Bounds from the relative motion of a pair: 9 bosons in a 3D trap at coupling 2

In the 3D continuum and in oscillator units, 9 bosons have H = Σ (pᵢ² + rᵢ²)/2 + Σ 2/rᵢⱼ, with 36 pairs. Bound the lowest energy E.

Final and intermediate bounds are rounded outwards (lower ones down, upper ones up), with their coefficients rounded in the safe direction. Gaps come from the printed bounds.

1. Hall and Post's identity. Σ pᵢ² = ((Σ pᵢ)² + Σ (pᵢ − pⱼ)²)/9, and the same holds for positions. So H is the centre of mass, at 3/2, plus 2/9 of a sum over pairs of h = −∇² + r²/4 + 9/r.

2. The pair. If φu > 0 and Q = r(h − ε)(φu)/φ ≥ 0, then h ≥ ε at that angular momentum, by Barta's inequality. The polynomial u is the series solution of Q = 0, cut off and rounded down.
ε = 5.6, φ = exp(−0.115r²): Q = −ru″ − (2 − 0.46r²)u′ + (9 − 4.91r + 0.1971r³)u.
Then u = 1 + 4.5r gives Q ≥ 35.5r − 20.1r² + 0.197r³ + 0.886r⁴ ≥ r(r − 2.677)²(4.9406 + 0.886r), term by term.
ε = 5.86, φ = exp(−0.185r²): Q = −ru″ − (2 − 0.74r²)u′ + (9 − 4.75r + 0.1131r³)u.
Then u = 1 + 4.5r + 5.95r² gives Q ≥ 0.05r + 35.50r² − 19.35r³ + 0.5089r⁴ + 0.6729r⁵ ≥ r²(r − 2.855)²(4.3511 + 0.6729r), term by term.
ε = 5.99, φ = exp(−0.225r²): Q = −ru″ − (2 − 0.9r²)u′ + (9 − 4.64r + 0.0475r³)u.
Then u = 1 + 4.5r + 5.976r² + 3.079r³ gives Q ≥ 0.004r + 0.006r² + 10.786r³ − 5.7596r⁴ + 0.28386r⁵ + 0.14625r⁶ ≥ r³(r − 3.034)²(1.1713 + 0.14625r), term by term.
ε = 6.040, φ = exp(−0.245r²): Q = −ru″ − (2 − 0.98r²)u′ + (9 − 4.57r + 0.0099r³)u.
Then u = 1 + 4.5r + 5.988r² + 3.144r³ + 0.6338r⁴ gives Q ≥ 0.002r + 0.009r² + 0.00122r³ + 0.62403r⁴ − 0.35269r⁵ + 0.031125r⁶ + 0.0062746r⁷ ≥ r⁴(r − 3.0)²(0.0687 + 0.0062746r), term by term.
The first polynomial gives E ≥ 3/2 + 8·5.6 = 46.3, and the last E ≥ 3/2 + 8·6.040 = 49.82.

3. A tangent instead. 1/r is convex in r², so 1/r ≥ 3/(2d) − r²/(2d³) for any d > 0, which leaves a solvable oscillator. The sum of rᵢⱼ² is the particle number times the sum of squared distances from the centre of mass, so only the relative modes soften, to a frequency Ω. Here Ω² = 1 − 18/d³ and the constant is 108/d. Filling shells, the relative modes give at least 12Ω. At and near the optimized d:
d = 2.77: Ω = √(1 − 18/2.77³) ≥ 0.3912 and E ≥ 3/2 + 12·0.3912 + 108/2.77 ≥ 45.18
d = 3.5: Ω = √(1 − 18/3.5³) ≥ 0.7616 and E ≥ 3/2 + 12·0.7616 + 108/3.5 ≥ 41.49

4. A trial state. With all 9 in exp(−r²/2), the relative motion has the oscillator energy 12, half of it kinetic, and Σ⟨1/rᵢⱼ⟩ = 36·√(2/π) ≤ 28.724.

5. The upper bound. Stretching only the relative coordinates by t gives ⟨H⟩ ≤ 3/2 + 6/t² + 6t² + 57.448/t. At t = 1.75, E ≤ 54.67.

Result: 49.82 ≤ E ≤ 54.67. Relative to the trial energy's rise above the free level, 54.67 − 27/2 = 41.17, the gaps are 20.3% (first polynomial), 11.8% (last polynomial) and 23.1% (tangent). The pair's numerical solution, which guided each ε, would raise 49.82 to 49.88 (uncertified).

Second case. 9 bosons have H = Σ (pᵢ² + rᵢ²)/2 + Σ 3.3/rᵢⱼ, with 36 pairs.

1. Hall and Post's identity. Σ pᵢ² = ((Σ pᵢ)² + Σ (pᵢ − pⱼ)²)/9, and the same holds for positions. So H is the centre of mass, at 3/2, plus 2/9 of a sum over pairs of h = −∇² + r²/4 + 14.85/r.

2. The pair.
ε = 7.5, φ = exp(−0.09r²): Q = −ru″ − (2 − 0.36r²)u′ + (14.85 − 6.96r + 0.2176r³)u.
Then u = 1 + 7.4r gives Q ≥ 0.05 + 102r − 48.9r² + 0.217r³ + 1.61r⁴ ≥ r(r − 3.14)²(10.32 + 1.61r), term by term.
ε = 7.7, φ = exp(−0.13r²): Q = −ru″ − (2 − 0.52r²)u′ + (14.85 − 6.92r + 0.1824r³)u.
Then u = 1 + 7.4r + 17r² gives Q ≥ 0.05 + 0.97r + 205r² − 99.8r³ + 1.34r⁴ + 3.10r⁵ ≥ r²(r − 3.135)²(20.777 + 3.10r), term by term.
ε = 7.87, φ = exp(−0.175r²): Q = −ru″ − (2 − 0.7r²)u′ + (14.85 − 6.82r + 0.1275r³)u.
Then u = 1 + 7.42r + 17.2r² + 17.5r³ gives Q ≥ 0.01 + 0.167r + 0.0096r² + 166.7r³ − 81.66r⁴ + 2.193r⁵ + 2.231r⁶ ≥ r³(r − 3.181)²(16.386 + 2.231r), term by term.
ε = 7.99, φ = exp(−0.21r²): Q = −ru″ − (2 − 0.84r²)u′ + (14.85 − 6.73r + 0.0736r³)u.
Then u = 1 + 7.42r + 17.2r² + 17.6r³ + 8.72r⁴ gives Q ≥ 0.01 + 0.257r + 0.5162r² + 0.1736r³ + 55.94r⁴ − 28.13r⁵ + 1.295r⁶ + 0.6417r⁷ ≥ r⁴(r − 3.21)²(5.414 + 0.6417r), term by term.
The first polynomial gives E ≥ 3/2 + 8·7.5 = 61.5, and the last E ≥ 3/2 + 8·7.99 = 65.42.

3. A tangent instead. Here Ω² = 1 − 29.7/d³ and the constant is 178.2/d. Filling shells, the relative modes give at least 12Ω. At and near the optimized d:
d = 3.2: Ω = √(1 − 29.7/3.2³) ≥ 0.3059 and E ≥ 3/2 + 12·0.3059 + 178.2/3.2 ≥ 60.85
d = 4: Ω = √(1 − 29.7/4³) ≥ 0.7320 and E ≥ 3/2 + 12·0.7320 + 178.2/4 ≥ 54.83

4. A trial state. As in the last case.

5. The upper bound. Stretching only the relative coordinates by t gives ⟨H⟩ ≤ 3/2 + 6/t² + 6t² + 94.790/t. At t = 2.03, E ≤ 74.38.

Result: 65.42 ≤ E ≤ 74.38. Relative to the trial energy's rise above the free level, 74.38 − 27/2 = 60.88, the gaps are 21.2% (first polynomial), 14.7% (last polynomial) and 22.2% (tangent). The pair's numerical solution would raise 65.42 to 66.14 (uncertified).

Third case. 9 bosons have H = Σ (pᵢ² + rᵢ²)/2 + Σ 5/rᵢⱼ, with 36 pairs.

1. Hall and Post's identity. Σ pᵢ² = ((Σ pᵢ)² + Σ (pᵢ − pⱼ)²)/9, and the same holds for positions. So H is the centre of mass, at 3/2, plus 2/9 of a sum over pairs of h = −∇² + r²/4 + 45/(2r).

2. The pair.
ε = 9.8, φ = exp(−0.09r²): Q = −ru″ − (2 − 0.36r²)u′ + (22.5 − 9.26r + 0.2176r³)u.
Then u = 1 + 11.2r gives Q ≥ 0.1 + 242.7r − 99.68r² + 0.2176r³ + 2.437r⁴ ≥ r(r − 3.663)²(18.071 + 2.437r), term by term.
ε = 10.15, φ = exp(−0.175r²): Q = −ru″ − (2 − 0.7r²)u′ + (22.5 − 9.1r + 0.1275r³)u.
Then u = 1 + 11r + 39r² + 65r³ + 58r⁴ gives Q ≥ 0.5 + 4.4r + 5.1r² + 2.32r³ + 851r⁴ − 361r⁵ + 8.28r⁶ + 7.39r⁷ ≥ r⁴(r − 3.68)²(62.67 + 7.39r), term by term.
ε = 10.31, φ = exp(−0.22r²): Q = −ru″ − (2 − 0.88r²)u′ + (22.5 − 8.99r + 0.0564r³)u.
Then u = 1 + 11.2r + 40.5r² + 68.3r³ + 62.1r⁴ + 32.1r⁵ + 9.16r⁶ gives Q ≥ 0.1 + 0.01r + 0.818r² + 1.991r³ + 1.176r⁴ + 0.1272r⁵ + 62.61r⁶ − 30.49r⁷ + 1.810r⁸ + 0.5166r⁹ ≥ r⁶(r − 3.42)²(5.343 + 0.5166r), term by term.
The first polynomial gives E ≥ 3/2 + 8·9.8 = 79.9, and the last E ≥ 3/2 + 8·10.31 = 83.98.

3. A tangent instead. Here Ω² = 1 − 45/d³ and the constant is 270/d. Filling shells, the relative modes give at least 12Ω. At and near the optimized d:
d = 3.62: Ω = √(1 − 45/3.62³) ≥ 0.2266 and E ≥ 3/2 + 12·0.2266 + 270/3.62 ≥ 78.80
d = 4.5: Ω = √(1 − 45/4.5³) ≥ 0.7114 and E ≥ 3/2 + 12·0.7114 + 270/4.5 ≥ 70.03

4. A trial state. As in the last case.

5. The upper bound. Stretching only the relative coordinates by t gives ⟨H⟩ ≤ 3/2 + 6/t² + 6t² + 143.62/t. At t = 2.3, E ≤ 96.82.

Result: 83.98 ≤ E ≤ 96.82. Relative to the trial energy's rise above the free level, 96.82 − 27/2 = 83.32, the gaps are 20.3% (first polynomial), 15.4% (last polynomial) and 21.6% (tangent). The pair's numerical solution would raise 83.98 to 84.47 (uncertified).